Grand potential of free fermions on the bisected hexagonal lattice at T = 1/2

The infinite bisected hexagonal lattice has sites A to F in each cell (r₁,r₂). The bonds are A–B, A–C, A–E, A–E(0,−1), A–E(1,−1), A–F(0,−1), B–D(−1,0), B–E, B–E(0,−1), C–D, C–E, C–E(1,−1), D–E, D–E(1,0), D–E(1,−1), D–F, E–F, E–F(−1,0) and their translates, where a bare letter means cell 0. Spinless fermions hop with the one-particle matrix h, whose elements are −1 on every bond, with site energies 0 on A, B, C, D, F and 2 on E measured from the chemical potential. With Boltzmann's constant 1, bound W = 1/6 − T ln 2 − Ω, where Ω is the grand potential per site.

Bounds are rounded outwards (lower ones down, upper ones up), and the gaps between them come from the printed numbers.

Over h's eigenvalues ε, Ω = ⟨ε⟩/2 − T⟨ln 2cosh(ε/2T)⟩. So W is the mean of g(x) = (1/2) ln cosh(√x) over the spectrum of x = h². As a sum of T ln(1 + x/ν²) over Matsubara frequencies ν, g has derivatives of alternating sign. The absolute entries of h map the site weights (3, 2, 2, 3, 5, 2) to (21, 16, 16, 21, 40, 16), at most 8 times as much, so x ≤ 64.

Summing the squares in a row of hᵏ gives the diagonal of h²ᵏ.
At A and D, h²: 6×1² = 6; h⁴: 6² + 3×3² + 3×2² + 21×1² = 96; h⁶: 3×23² + 3×9² + 3×7² + 6² + 9×4² + 6×3² + 15×2² + 9×1² = 2280.
At B, C and F, h²: 4×1² = 4; h⁴: 4² + 6×2² + 16×1² = 56; h⁶: 2×19² + 2×9² + 2×6² + 9×4² + 6×3² + 14×2² + 14×1² = 1224.
At E, h²: 2² + 12×1² = 16; h⁴: 16² + 6×3² + 6×1² = 316; h⁶: 32² + 6×23² + 6×19² + 6×7² + 6×6² + 6×4² + 30×3² = 7240.

For k = 0, 1, …, the moments mₖ = ⟨xᵏ⟩ begin 1, 20/3, 338/3, 7736/3, 203186/3, 5761820/3, 171569156/3, 5285434664/3. The means of (64 − x)xᵏ begin 172/3, 314, 4632, 97306, 2414028, 65729108.

A Gauss, Radau or Lobatto rule replaces the spectrum by a few weighted nodes with the same moments up to order K, fixing none, one or both ends of x's range as nodes. The others are the roots of a polynomial that is orthogonal under the weight which vanishes at those ends. The rule integrates a Hermite interpolant of g, whose remainder has one sign, so rules with a node at 0 give lower bounds and the others upper bounds.
K = 1: Lobatto gives (43/48) g(0) + (5/48) g(64), so W ≥ 0.380.
   Gauss gives g(20/3), so W ≤ 0.948.
K = 2: Radau gives (307/507) g(0) + (200/507) g(169/10), so W ≥ 0.674.
   Radau gives 0.97967 g(471/86) + 0.02033 g(64) ≈ 0.8113 + 0.0743, so W ≤ 0.886.
K = 3: Lobatto gives 0.5632 g(0) + 0.43221 g(2316/157) + 0.0045442 g(64) ≈ 0 + 0.6803 + 0.0166, so W ≥ 0.696.
   Gauss, from the roots of 307x² − 8224x + 20238, gives 0.8158 g(2.741) + 0.18424 g(24.047) ≈ 0.4072 + 0.3879, so W ≤ 0.796.
K = 4: Radau, from the roots of 3373x² − 120746x + 735931, gives 0.42257 g(0) + 0.47018 g(7.790) + 0.10725 g(28.01) ≈ 0 + 0.4941 + 0.2466, so W ≥ 0.740.
   Radau, from the roots of 125229x² − 3093322x + 6823995, gives 0.7891 g(2.449) + 0.209980 g(22.2525) + 0.0009664 g(64) ≈ 0.361 + 0.422 + 0.004, so W ≤ 0.787.
K = 5: Lobatto, from the roots of 454933x² − 15364170x + 85666003, gives 0.40025 g(0) + 0.4761 g(7.046) + 0.12341 g(26.73) + 0.00021352 g(64) ≈ 0 + 0.468 + 0.276 + 0.001, so W ≥ 0.745.
   Gauss, from the roots of 932947x³ − 42406374x² + 444886469x − 593884320, gives 0.667154 g(1.55850) + 0.264468 g(13.3887) + 0.068378 g(30.507) ≈ 0.21162 + 0.39228 + 0.16514, so W ≤ 0.770.

Gaps are relative to the last row's midpoint, W ≈ 0.759, and some odd K are skipped.
K | W ≥ | W ≤ | gap/W
6 | 0.754 | 0.768 | 1.8%
7 | 0.7558 | 0.7625 | 0.88%
8 | 0.7581 | 0.7619 | 0.50%
10 | 0.7589 | 0.7601 | 0.16%
12 | 0.75926 | 0.75959 | 0.043%
14 | 0.75934 | 0.75946 | 0.016%
16 | 0.759367 | 0.759402 | 0.0046%
18 | 0.759374 | 0.759386 | 0.0016%
20 | 0.7593776 | 0.7593810 | 0.00045%
These rules and 20 exact moments took 0.4 s. The high-temperature series begins 5/3 − 169/36 + 3868/135 − 1727081/7560 ≈ −202.8, with growing terms. At K = 8, knowing only x ≤ 128 gives W ≤ 0.7622, and having no ceiling W ≤ 0.7625, which multiply the gap by 1.1 and 1.2.

The derivatives of ½√x tanh(√x/2T) and of √x alternate too. At K = 20, the first gives the energy −0.824605 ≤ ⟨H − μN⟩ ≤ −0.824569 per site, hence for the entropy s = (⟨H − μN⟩ − Ω)/T, 0.229359 ≤ s ≤ 0.229438. The second gives −0.880 ≤ Ω ≤ −0.863 at T = 0.